Bounds on the strength of the ²Bg → ²Au line of the 2,2′-bithiophene radical cation

The 2,2′-bithiophene radical cation, C₈H₆S₂⁺, has the SMILES c1csc(-c2cccs2)c1 when neutral, whose order numbers its heavy atoms. It is held planar, with these (y, z) in Å and their images under (y, z) → (−y, −z): C1 (0.81, 2.89), C2 (−0.57, 3.08), S3 (−1.43, 1.64), C4 (0.01, 0.70), C6 (−1.15, −1.55). Hydrogens lie on the outer bisectors, with C–H = 1.09 Å. Ĥ is the Coulomb Hamiltonian of 7 of its 11 valence π electrons (78 electrons in all are frozen) in 8 orbitals: π₃² π₄² π₅² π₆¹ of Hartree–Fock (ROHF) in 6-31G, and the 4 virtual π combinations closest to the STO-3G space. Its rounded integrals define a finite-basis problem, not the continuum one. Energies are in mEh, with totals counted from E(ROHF) = −1100.959 Eh. The spin-averaged Fock levels are π₃ −544 (20% each on C4 and C5), π₄ −536 (24% each on S3 and S9), π₅ −528 (22% each on S3 and S9), π₆ −336 (17% each on C2 and C8), π₇ −43 (18% each on C2 and C8), π₈ 78 (18% each on C2 and C8), π₉ 154 (23% each on C1 and C7) and π₁₀ 204 (19% each on C10 and C6). Percentages are uncertified weights of orbitals on atoms and, below, of vectors in excitations i → a of the ROHF determinant (only the largest are listed). The active orbitals are then relaxed to minimize the mean energy of the two states below (CASSCF), and keep their names.

ψ₀ is the lowest of 1176 ²Bg states and ψ₁ the lowest of 1176 ²Au states (in C₂h), ω above it. Bound T = |⟨ψ₁|Σy|ψ₀⟩|, with the sum over electrons, in bohr, and this component's oscillator strength f = ⅔ωT² (ω in Eh), given sharp floors under the next level of each symmetry. The trial pairs φ₀, φ₁ start from the determinant with ROHF's occupations and its best combination of single excitations (rank 0/1), and are improved by the Ritz method in their Krylov spaces. Bounds are rounded outwards. Widths are taken from the printed bounds; other table entries, intermediate steps and diagnostics use unrounded values.

As an exception, the bounds on f come from the printed ones on T and ω. The sines s₀ and s₁ and the margin e are rounded up, and the percentage after “at least” down.

ψ₁ is 56% π₅ → π₆, 15% π₃ → π₆ and 12% π₆ → π₇. The second levels, rounded down and proved by untimed Cholesky factorizations, are β = 41 for ²Bg (81% π₄ → π₆) and 44 for ²Au (40% π₃ → π₆). Filling the highest eigenvalues of y in these orbitals, 2.08, 1.99, 1.19 and 0.5, with 7 electrons gives ‖Σy‖ ≤ 11.1.

A trial state with mean energy E and spread σ is within an angle tan θ ≤ σ/(β − E) of its target; call the resulting sines s₀ and s₁. Let t = |⟨φ₁|Σy|φ₀⟩|, and let Δ_j = √(‖Σy φ_j‖² − t²) be the size of whatever else the operator makes of φ_j. Splitting each ψ along and across its φ, Cauchy–Schwarz puts T within e = s₁Δ₀ + s₀Δ₁ + s₀s₁‖Σy‖ of t cos θ₀ cos θ₁.

At Krylov 16, tan θ₀ ≤ 0.05792/(41 + 53.7831) and tan θ₁ ≤ 0.7971/(44 − 29.6288), so s₀ = 0.000612 and s₁ = 0.0554. There t = 0.3108, Δ₀ = 2.94 (38% π₄ → π₇ and 25% π₅ → π₈) and Δ₁ = 2.90 (24% π₄ π₅ → π₆ π₇ and 16% π₅ → π₉). So e = 0.0554×2.94 + 0.000612×2.90 + 0.000612×0.0554×11.1 ≈ 0.17, and T lies between 0.9985×0.3108 − e and 0.3108 + e, in [0.14, 0.48]. Temple's corrections σ²/(β − E) are 3.54×10⁻⁵ and 0.0442, which put ω in [83.367, 83.412] about E₁ − E₀ = 83.4119.
trial pair | dimensions | ms | t | Δ₀ | Δ₁ | s₀ | s₁ | T | ω | f
rank 0/1 | 1/16 | 0.5 | 0.3759 | 3.46 | 3.42 | no bound, as E > β | – | – | – | –
Krylov 2 | 2/2 | 6 | 0.3197 | 3.01 | 2.96 | 0.655 | 1.000 | [0, 13] | [−1788, 152] | ≤ 18
Krylov 4 | 4/4 | 11 | 0.2912 | 2.92 | 2.87 | 0.253 | 0.910 | [0, 6.3] | [21, 91] | [0, 2.5]
Krylov 6 | 6/6 | 16 | 0.3007 | 2.94 | 2.90 | 0.0988 | 0.649 | [0, 3.3] | [73, 85] | [0, 0.62]
Krylov 8 | 8/8 | 20 | 0.3152 | 2.94 | 2.90 | 0.0339 | 0.319 | [0, 1.5] | [81.8, 83.6] | [0, 0.13]
Krylov 12 | 12/12 | 30 | 0.3164 | 2.94 | 2.90 | 0.00557 | 0.142 | [0, 0.76] | [83.13, 83.43] | [0, 0.033]
Krylov 16 | 16/16 | 42 | 0.3108 | 2.94 | 2.90 | 0.000612 | 0.0554 | [0.14, 0.48] | [83.367, 83.412] | [0.001, 0.013]
Krylov 24 | 24/24 | 62 | 0.3100 | 2.94 | 2.90 | 4.58×10⁻⁵ | 0.0215 | [0.24, 0.38] | [83.403, 83.411] | [0.0032, 0.0081]

At Krylov 24, 99.8% of e comes from the upper state's angle alone; the upper state is 14 below its β, and the lower one 95. T's interval, of first order in the errors, is 45% of its middle wide, while ω's, of second order, is 0.0096%. This space has no diffuse or outer correlating orbitals, so the real line can lie far from the model's. The starting pair gives f = 0.00840, at least 3.7% too high.